²⁰F in the d5/2–s1/2–d3/2 shell model with a quadrupole force, spin 0

²⁰F is modelled as one proton and three neutrons outside an inert ¹⁶O core, in the finite basis of the orbits 0d5/2, 1s1/2 and 0d3/2 at ε = 0, 0.9 and 5.1 MeV. They interact only through the force −0.4 MeV·(r₁r₂/b²)² P₂(cos θ₁₂) between distinct nucleons, for oscillator orbitals of length b. Bound E, the lowest of the 25 levels with spin I = 0.

Bounds are rounded outwards (lower ones down, upper ones up). Gaps come from the printed numbers.

Diagonal elements of the interaction V, in MeV:
d5/2–d5/2, J = 0…5: −1.12, −0.74, −0.11, 0.46, 0.56, −0.40
d5/2–s1/2, J = 2, 3: 0.16, −0.80 (T = 0) and −0.16, 0.80 (T = 1)
d5/2–d3/2, J = 1…4: −0.87, 0.30, 0.43, −0.40 (T = 0) and −0.70, −0.08, 0.80, −0.16 (T = 1)
s1/2–s1/2, J = 0, 1: 0, 0
s1/2–d3/2, J = 1, 2: −0.80, −0.16 (T = 0) and 0.80, 0.16 (T = 1)
d3/2–d3/2, J = 0…3: −0.98, −0.20, 0.59, −0.20
Between J = 0 pairs in d5/2, s1/2, d3/2, V ≈ [−1.12, −1.39, −0.34; −1.39, 0, −1.13; −0.34, −1.13, −0.98].

Average over all determinants of protons (d5/2)¹, neutrons (d5/2)³. Pair counts times means of the unrounded V, isospin 0 then 1, are 1.75·(−0.160) + 4.25·0.224 for d5/2–d5/2. With Σε = 0, this centroid, taken without regard to spin, is 0.67.

H is the sum over 6 pairs of V + (ε₁ + ε₂)/3, whose lowest eigenvalues, with their (J, T), are at least −2.060 (0, 1), −1.817 (1, 0), −1.496 (3, 0) and −1.178 (2, 1). So E ≥ 6·(−2.060) ≥ −12.36. By Yang's bound one pair state holds at most 4·22/(2·24) = 11/6 pairs, so filling the multiplets gives E ≥ (11/2)·(−2.060) + (1/2)·(−1.817) ≥ −12.24.

Minimizing ⟨H⟩ over two-body density matrices that obey necessary conditions gives a lower bound. Coupled to good angular momentum, the matrix has 63 entries, with ⟨I²⟩ = 0 and ⟨T²⟩ ≥ 2. D, Q and G require ⟨O†O⟩ ≥ 0 for O = aa, a†a† and a†a, and T1 and T2 require ⟨O†O + OO†⟩ ≥ 0 for a†a†a† and a†a†a, in blocks labelled by the rank and isospin of O. Where a row's optimum clearly violates a block not yet imposed, one is named. The last row gives up isospin averaging, to fix exactly Z = 1 valence proton.
conditions | blocks, largest size | E ≥ | gap | violated eigenvalue | time
D | 10, 5 | −9.42 | 329% | G(1, 0): −0.47 | 30 ms
DQ | 20, 5 | −9.42 | 329% | G(1, 0): −0.47 | 50 ms
DG | 22, 8 | −6.43 | 202% | T2(5/2, 1/2): −0.027 | 0.1 s
DQG | 32, 8 | −6.43 | 202% | T2(5/2, 1/2): −0.027 | 0.1 s
+T1 | 45, 22 | −6.43 | 202% | T2(5/2, 1/2): −0.027 | 0.3 s
+T2 | 60, 66 | −6.19 | 192% | – | 1 s
+sharp Z | 64, 130 | −4.49 | 120% | – | 16 s
From above, diagonalization (394 states, 60 ms) gives −1.68. So −4.49 ≤ E ≤ −1.68 MeV, with the lower bound from the +sharp Z row, whose own certificate isn't printed. Gaps to that upper bound are shares of 2.35 MeV, the trial state's gain below the centroid.

In the trial state, the DQG certificate's squares make up its gap of 4.75 MeV (D 57%, G 43%). Of its 12 G blocks, these matter most. Listed, from unrounded values, are the lowest eigenvalue at the DQ optimum, the MeV lost if the block is dropped, its squares' value in the trial state, and the main transitions in its leading square (where that is well determined).
block | eigenvalue | loss | value | transitions
(1, 0) | −0.47 | 0.77 | 0.42 | –
(3, 0) | −0.28 | 0.46 | 1.62 | 30% d3/2→d5/2, 25% d5/2→s1/2, 25% s1/2→d5/2

The orbits' occupations (uncertified), and the number of pairs in the fullest J = 0 isotriplet:
optimum | d5/2 | s1/2 | d3/2 | pairs
DQ | 2.72 | 1.14 | 0.14 | 4.00
DQG | 2.93 | 0.91 | 0.16 | 1.57
+T1 | 2.93 | 0.91 | 0.16 | 1.57
+T2 | 2.92 | 0.91 | 0.17 | 1.40
diagonalization | 2.16 | 1.58 | 0.26 | 0.63

With ⟨H⟩ ≤ −1.67 (just above the upper bound) added, the last rung proves that the lowest state has, on average, 1.49 to 3.98 nucleons in d5/2, 0.00 to 2.27 in s1/2 and 0.00 to 1.06 in d3/2.